Ising trigonal bipyramid of five spins with a mode that stretches one bond and shortens another

With Pauli matrices X, Y, Z, and no cut-off on the quanta, whose energy is the unit,
H = h + a†a + gV(a + a†), g = 0.6,
h = 0.25(X₁ + X₂ + X₃ + X₄ + X₅) + 0.25(Z₁Z₂ + Z₁Z₃ + Z₁Z₄ + Z₁Z₅ + Z₂Z₃ + Z₂Z₄ + Z₂Z₅ + Z₃Z₄ + Z₃Z₅),
V = Z₁Z₅ − Z₂Z₄.
Enclose the lowest energy E.

Bounds are rounded outwards (lower ones down, upper ones up). Gaps come from the printed numbers.

h has the lowest level −1.543. With |A|² = A†A, dropping |a + gV|² leaves h − 0.36V² ≥ −2.533, where
V² = 2 − 2Z₁Z₂Z₄Z₅.
The bound ignores the commutators
C = [h, V] = −0.5i(Y₁Z₅ + Z₁Y₅ − Y₂Z₄ − Z₂Y₄),
D = [V, C] = −X₁ − X₂ − X₄ − X₅,
C†C = 1 + 0.5(X₁X₅ + X₂X₄) − 0.5(Y₁Y₂Z₄Z₅ + Y₁Z₂Y₄Z₅ + Z₁Y₂Z₄Y₅ + Z₁Z₂Y₄Y₅).

Eigenstates have ⟨[H, Va]⟩ = ⟨(C − V)a − gV²⟩ = 0. Adding cg times this and its adjoint turns the square into |a + g(1 − c)V − gcC|², and leaves h − g²[(1 + c²)V² − c(1 − c)D + c²C†C]. Its lowest level, a lower bound on E for any c, is at least −2.497 at c = 0.05, −2.476 at 0.1, −2.468 at 0.15, −2.472 at 0.2 and −2.489 at 0.25 (near the best of eleven values tried, 10 ms in all). For c = 0.15 the operator is
h − 0.3681V² + 0.0459D − 0.0081C†C = −0.7443 + 0.2041(X₁ + X₂ + X₄ + X₅) + 0.25X₃ + 0.25(Z₁Z₂ + Z₁Z₃ + Z₁Z₄ + Z₁Z₅ + Z₂Z₃ + Z₂Z₄ + Z₂Z₅ + Z₃Z₄ + Z₃Z₅) − 0.00405(X₁X₅ + X₂X₄) + 0.00405(Y₁Y₂Z₄Z₅ + Y₁Z₂Y₄Z₅ + Z₁Y₂Z₄Y₅ + Z₁Z₂Y₄Y₅) + 0.7362Z₁Z₂Z₄Z₅.

The adiabatic bound works with the coordinate q = (a + a†)/2 instead. The zero-point energy of an oscillator of frequency κ gives a†a ≥ (1 − κ²)q² − (1 − κ)/2, and what is left can be minimized at each q. The lowest level of h + 1.2qV is concave in q, so it lies above its chords, and its slope is at most 2.4 in size. At q = 0, ±0.2, …, ±1.4 it is at least −1.544, −1.672, −1.997, −2.408, −2.85, −3.307, −3.772, −4.241. With κ = 0.15 the worst piece is −0.982 − 2.325q + 0.9775q² − 0.425, at q ≈ 1.189, so E ≥ −2.790. A finer and wider grid gives −2.789 at κ = 0.15, and a coherent state at q = 1.15 gives E ≤ −2.332.

Ritz gives −1.926 with 1 quantum, −2.155 with 2, −2.334 with 4 and −2.364349 with 8. From below, E ≥ x if every 32×32 pivot Fₙ = h + n − x − (n + 1)g²VFₙ₊₁⁻¹V is positive, where a completed square shows Fₙ ≥ n/2 for large n. With that and Ritz at 20 quanta, E is in [−2.3644333, −2.3644332] (70 ms). Relative to the shift from h's level (≈ 0.821) the gaps are 21% (square), 13% (commutator) and 52% (adiabatic).

uncertified means | h | V² | D | C†C
lowest level at c = 0 | −1.31 | 3.39 | 2.36 | 0.72
at c = 0.15 | −1.23 | 3.58 | 1.92 | 0.58
Ritz state, with ⟨a†a⟩ ≈ 1.2 | −1.04 | 3.75 | 1.06 | 1.24

As g varies, with the lower bounds on the left:
g | square | commutator (c) | adiabatic (κ) | E | coherent state
0.15 | −1.587 | −1.578 (0.25) | −1.601 (0.9) | [−1.567, −1.566] | −1.543
0.3 | −1.734 | −1.699 (0.25) | −1.791 (0.6) | [−1.654, −1.653] | −1.543
0.45 | −2.032 | −1.971 (0.2) | −2.184 (0.3) | [−1.878, −1.877] | −1.767
0.6 | −2.533 | −2.468 (0.15) | −2.789 (0.15) | [−2.365, −2.364] | −2.332
0.9 | −4.187 | −4.149 (0.1) | −4.570 (0.1) | [−4.090, −4.089] | −4.086
1.2 | −6.647 | −6.624 (0.05) | −7.080 (0.05) | [−6.592, −6.591] | −6.590